Sturmian bounds for HeH₅⁶⁺ as a piece of the triangular lattice

Nuclei 1–6, of charges 1, 1, 1, 1, 1, 2, are fixed in the xy plane at (0,0), (2,0), (2,2), (3,1), (5,1) and (7,1), with x in units of 0.3 and y in units of 0.3√3. An electron in ℝ³, at distances r₁, …, r₆ from them, has H = −½Δ − 1/r₁ − … − 1/r₅ − 2/r₆ in atomic units. We enclose its ground energy E.

Bounds are rounded outwards (lower ones down, upper ones up), and the ratios Mv/v up for E's lower bound and down for its upper one. Gaps and percentages of −E come from the printed bounds.

The point group is Cs, and no two sites are equivalent. The table gives the distances Rᵢⱼ, the potential of the other charges Zⱼ, and ⟨H⟩ (rounded up) in each nucleus's own 1s orbital. Distances, overlaps and matrices are shown rounded, but used unrounded.
site | to 1 | to 2 | to 3 | to 4 | to 5 | to 6 | Σ Zⱼ/Rᵢⱼ | 1s energy
1 | 0 | 0.6 | 1.2 | 1.04 | 1.59 | 2.16 | 5.02 | −4.19
2 | 0.6 | 0 | 1.04 | 0.6 | 1.04 | 1.59 | 6.52 | −4.78
3 | 1.2 | 1.04 | 0 | 0.6 | 1.04 | 1.59 | 5.68 | −4.58
4 | 1.04 | 0.6 | 0.6 | 0 | 0.6 | 1.2 | 7.63 | −5.14
5 | 1.59 | 1.04 | 1.04 | 0.6 | 0 | 0.6 | 7.55 | −5.08
6 | 2.16 | 1.59 | 1.59 | 1.2 | 0.6 | 0 | 4.22 | −5.85
Site 6 gives E ≤ −5.85, and merging all 7 units of charge gives E ≥ −24.5.

In the inner product of −½Δ + k²/2, k/rᵢ = Σₙ Pᵢₙ/n, where Pᵢₙ projects on the n² Sturmians of shell n about site i (hydrogen orbitals, all with exponent k). So H ≥ −k²/2 exactly when K = Σ ZᵢPᵢₙ/n is at most k (Birman–Schwinger). Past shell N, replacing 1/n by 1/(N+1) raises K and gives a lower bound on E, while replacing it by 0 gives an upper bound. As Σₙ Pᵢₙ = 1, either leaves a finite matrix.

For N = 1, K ≤ 3.5 + ½Σ ZᵢPᵢ₁, and that sum's nonzero eigenvalues are those of Mᵢⱼ = S(Rᵢⱼ)Zⱼ, with the overlap S(R) = (1+kR)e^(−kR). For a positive v, the top one lies between the least and greatest (Mv)ᵢ/vᵢ (Collatz–Wielandt). At k = 4.6, S(0.6) = 0.238, S(1.04) = 0.049, S(1.2) = 0.026, S(1.59) = 0.0056 and S(2.16) = 0.00052. Here are M and a v:
M | 1 | 2 | 3 | 4 | 5 | 6 | v | Mv/v
1 | 1 | 0.238 | 0.026 | 0.049 | 0.006 | 0.001 | 1 | 1.327
2 | 0.238 | 1 | 0.049 | 0.238 | 0.049 | 0.011 | 1 | 1.656
3 | 0.026 | 0.049 | 1 | 0.238 | 0.049 | 0.011 | 1 | 1.444
4 | 0.049 | 0.238 | 0.238 | 1 | 0.238 | 0.052 | 1 | 2.158
5 | 0.006 | 0.049 | 0.049 | 0.238 | 1 | 0.476 | 2 | 1.885
6 | 0.001 | 0.006 | 0.006 | 0.026 | 0.238 | 2 | 3 | 2.172
So K ≤ 3.5 + 2.172/2 ≤ 4.6, and E ≥ −10.58.
For the upper bound, K ≥ Σ ZᵢPᵢ₁. At k = 2.7, S(0.6) = 0.518, S(1.04) = 0.230, S(1.2) = 0.166, S(1.59) = 0.073 and S(2.16) = 0.020. Here are M and a v:
M | 1 | 2 | 3 | 4 | 5 | 6 | v | Mv/v
1 | 1 | 0.518 | 0.166 | 0.230 | 0.073 | 0.040 | 5 | 2.838
2 | 0.518 | 1 | 0.230 | 0.518 | 0.230 | 0.145 | 8 | 2.801
3 | 0.166 | 0.230 | 1 | 0.518 | 0.230 | 0.145 | 7 | 2.840
4 | 0.230 | 0.518 | 0.518 | 1 | 0.518 | 0.332 | 11 | 2.739
5 | 0.073 | 0.230 | 0.230 | 0.518 | 1 | 1.037 | 12 | 2.830
6 | 0.020 | 0.073 | 0.073 | 0.166 | 0.518 | 2 | 12 | 2.769
So K reaches 2.739 ≥ 2.7, and E ≤ −3.645.

More shells, with k tuned, give these bounds in interval arithmetic. Only functions invariant under Cs are needed, as the ground state is positive.
N | functions | tail 7/(N+1) | lower | upper | gap/(−E) | time
1 | 6 | 7/2 | −10.5 | −3.7 | 96% | 50 ms
2 | 24 | 7/3 | −7.78 | −5.41 | 34% | 30 ms
3 | 60 | 7/4 | −7.25 | −6.48 | 11% | 40 ms
4 | 120 | 7/5 | −7.14 | −6.86 | 4.0% | 60 ms
6 | 336 | 1 | −7.083 | −7.018 | 0.92% | 0.2 s
8 | 720 | 7/9 | −7.072 | −7.045 | 0.38% | 0.5 s
11 | 1716 | 7/12 | −7.067 | −7.055 | 0.17% | 5.0 s
From N = 6 to 11 the gap falls like N^−2.8. The upper bound passes site 6's −5.85 by N = 3. An uncertified Ritz calculation in 267 Gaussians gives −7.062.

A cut only misprices the weight beyond it. Here, uncertified, are the N = 11 trial state's weights ⟨Pᵢₙ⟩ in percent, the Gaussians' ⟨1/rᵢ⟩ = −∂E/∂Zᵢ, and the same derivative of the N = 2 lower bound.
site | n=1 | 2 | 3 | 4 | 5 | n>5 | ⟨1/rᵢ⟩ | at N=2
1 | 4.4 | 16.9 | 29.5 | 24.8 | 12.0 | 12.4 | 0.819 | 1.10
2 | 19.9 | 34.4 | 27.7 | 10.1 | 3.5 | 4.4 | 1.24 | 1.27
3 | 14.3 | 35.3 | 31.8 | 10.4 | 3.7 | 4.5 | 1.15 | 1.23
4 | 47.3 | 34.3 | 11.6 | 3.9 | 1.1 | 1.8 | 1.73 | 1.58
5 | 49.6 | 33.3 | 14.3 | 1.1 | 0.7 | 1.0 | 1.79 | 2.10
6 | 25.3 | 27.9 | 25.6 | 13.9 | 4.3 | 3.0 | 1.32 | 2.52
So ⟨−½Δ⟩ ≈ −7.062 + 0.819 + 1.24 + 1.15 + 1.73 + 1.79 + 2×1.32 ≈ 2.3. Cutting only some sites from 8 shells to 2 drops the lower bound from −7.072 to −7.256 for {1} (2.6% of −E), −7.222 for {6} (2.1%), −7.143 for {3} (1.0%), −7.141 for {2} (0.98%), −7.100 for {4} (0.40%) and −7.084 for {5} (0.17%).

Changing the charge of {2}, at N = 8:
charge | E
0.25 | [−6.248, −6.214]
0.5 | [−6.502, −6.471]
0.75 | [−6.775, −6.746]
1 | [−7.072, −7.045]
1.25 | [−7.399, −7.374]
1.5 | [−7.764, −7.738]
E is concave in it, with slope −⟨1/r₂⟩. So the chords from 1 to 0.5 and 1.25 prove 1.0 ≤ ⟨1/r₂⟩ ≤ 1.42.